Enclosing the natural occupation numbers of quartet LiSi

LiSi has a bond of 2.36 Å, with z pointing from Li to Si. Ĥ is the Coulomb Hamiltonian of 5 electrons (12 more are frozen) in 8 orbitals: 5σ² 6σ¹ 2π² of Hartree–Fock (ROHF) in cc-pVTZ, and the 4 virtual combinations closest to the ANO-RCC-MB space. Its rounded integrals define a finite-basis problem, not the continuum one. Energies are in mEh, with totals counted from E(ROHF) = −296.335 Eh. The spin-averaged Fock levels are 5σ −497 (78% on Si), 6σ −96 (91% on Si), 2π −70 (86% on Si), 7σ 12 (97% on Li), 3π 100 (86% on Li) and 8σ 215 (72% on Li). Percentages are uncertified weights of orbitals on atoms and, below, of vectors in excitations i → a of the ROHF determinant (only the largest are listed).

ψ is the lowest of 144 ⁴A₂ states (in C₂v), and n₁ ≥ … ≥ n₈ are the eigenvalues of its spin-summed one-electron density matrix. Given sharp floors L under its energy and β under the next level, bound them from the energies E and occupations of trial states φ: Ritz vectors in the Hartree–Fock determinant's Krylov spaces. Bounds are rounded outwards. Widths are taken from the printed bounds; other table entries, intermediate steps and diagnostics use unrounded values.

As an exception, sums of occupations come from their rounded bounds. The margin (±) from Weyl's inequality is rounded up.

The second ⁴A₂ level (88% 6σ → 7σ), rounded down, is β = 96. A verified Cholesky factorization of Ĥ − β plus a rank-one term proves that only ψ lies below it (this step needs the whole matrix, and is not timed below). A converged Temple bound gives L ≈ −11.5723. By Eckart, the angle between φ and ψ has sin²θ ≤ (E − L)/(β − L). Half of any orbital's occupation is a probability, sin²α, and no measurement separates two states by more than their angle, so α moves by at most θ. By min–max this holds for each n_k.

Krylov 4 lies 0.36911 above L, so θ ≤ arcsin √(0.36911/107.572) ≈ 0.05862. Its n₅ = 0.0106 has α = 0.0728, so ψ's lies between 2 sin²(0.0728 − θ) and 2 sin²(0.0728 + θ), in [0.0004, 0.0344]. Its n₁ = 1.9792 has α = 1.4686, so ψ's lies between 2 sin²(1.4686 − θ) and 2 sin²(1.4686 + θ), in [1.948, 1.997]. Weyl's inequality with the trace distance gives only n₅ = 0.0106 ± 0.118, which does not even prove it positive. The last column divides by the uncertified true n₅ = 0.0111.
φ | dimension | ms to find φ | E − L | θ ≤ | true θ (uncertified) | n₁ of φ | of ψ | n₅ of φ | of ψ | width/n₅
ROHF | 1 | <0.1 | 11.6 | 0.335 | 0.16 | 2 | [1.784, 2] | 0 | [0, 0.216] | 19
Krylov 2 | 2 | 0.6 | 2.09 | 0.140 | 0.088 | 1.9831 | [1.894, 2] | 0.0096 | [0, 0.087] | 7.8
Krylov 4 | 4 | 0.9 | 0.369 | 0.0587 | 0.047 | 1.9792 | [1.948, 1.997] | 0.0106 | [0.0004, 0.0344] | 3.1
Krylov 6 | 6 | 1 | 0.107 | 0.0316 | 0.025 | 1.9791 | [1.964, 1.990] | 0.0107 | [0.003, 0.022] | 1.7
Krylov 8 | 8 | 1 | 0.0123 | 0.0108 | 0.0082 | 1.9788 | [1.9742, 1.9831] | 0.0109 | [0.0079, 0.0144] | 0.59
Krylov 12 | 12 | 2 | 0.000657 | 0.00248 | 0.0018 | 1.9789 | [1.9778, 1.9800] | 0.0110 | [0.0103, 0.0118] | 0.14

With Krylov 12's θ ≤ 0.00248:
occupation | φ's natural orbital | in φ | α | in ψ
n₁ | 100% 5σ | 1.9789 | 1.4679 | [1.9778, 1.9800]
n₂ | 100% 6σ | 0.9983 | 0.7846 | [0.9933, 1.0033]
n₃, n₄ | 100% 2π | 0.9945 | 0.7826 | [0.9895, 0.9995]
n₅ | 70% 8σ | 0.0110 | 0.0744 | [0.0103, 0.0118]
n₆, n₇ | 100% 3π | 0.0107 | 0.0731 | [0.0099, 0.0114]
n₈ | 70% 7σ | 0.0014 | 0.0269 | [0.00119, 0.00173]

The weak occupations, from n₅ on, add up to [0.0312, 0.0364], while 5 less the others gives [0.017, 0.050]. Between 0.02 and 1.98, a common rule for choosing active orbitals, lie n₂ to n₄, and n₁ remains undecided. Lowering L by 0.1 would widen n₅ to [0.003, 0.022], by 1 to [0, 0.058] and by 10 to [0, 0.262].

Varying Li–Si, with new orbitals, Krylov 12 gives:
Li–Si | E − L | β − L | θ ≤ | n₁ of φ | of ψ | n₅ of φ | of ψ
2.10 Å | 0.000308 | 115 | 0.00164 | 1.9806 (5σ) | [1.9799, 1.9813] | 0.0103 (3π) | [0.00980, 0.01074]
2.36 Å | 0.000657 | 108 | 0.00248 | 1.9789 (5σ) | [1.9778, 1.9800] | 0.0110 (8σ) | [0.0103, 0.0118]
2.80 Å | 0.00177 | 87 | 0.00451 | 1.9767 (5σ) | [1.9746, 1.9786] | 0.0185 (8σ) | [0.0168, 0.0203]
3.20 Å | 0.00235 | 69 | 0.00585 | 1.9746 (5σ) | [1.9718, 1.9772] | 0.0276 (8σ) | [0.0248, 0.0304]
3.80 Å | 0.00692 | 51 | 0.0117 | 1.9684 (5σ) | [1.962, 1.974] | 0.0419 (8σ) | [0.035, 0.049]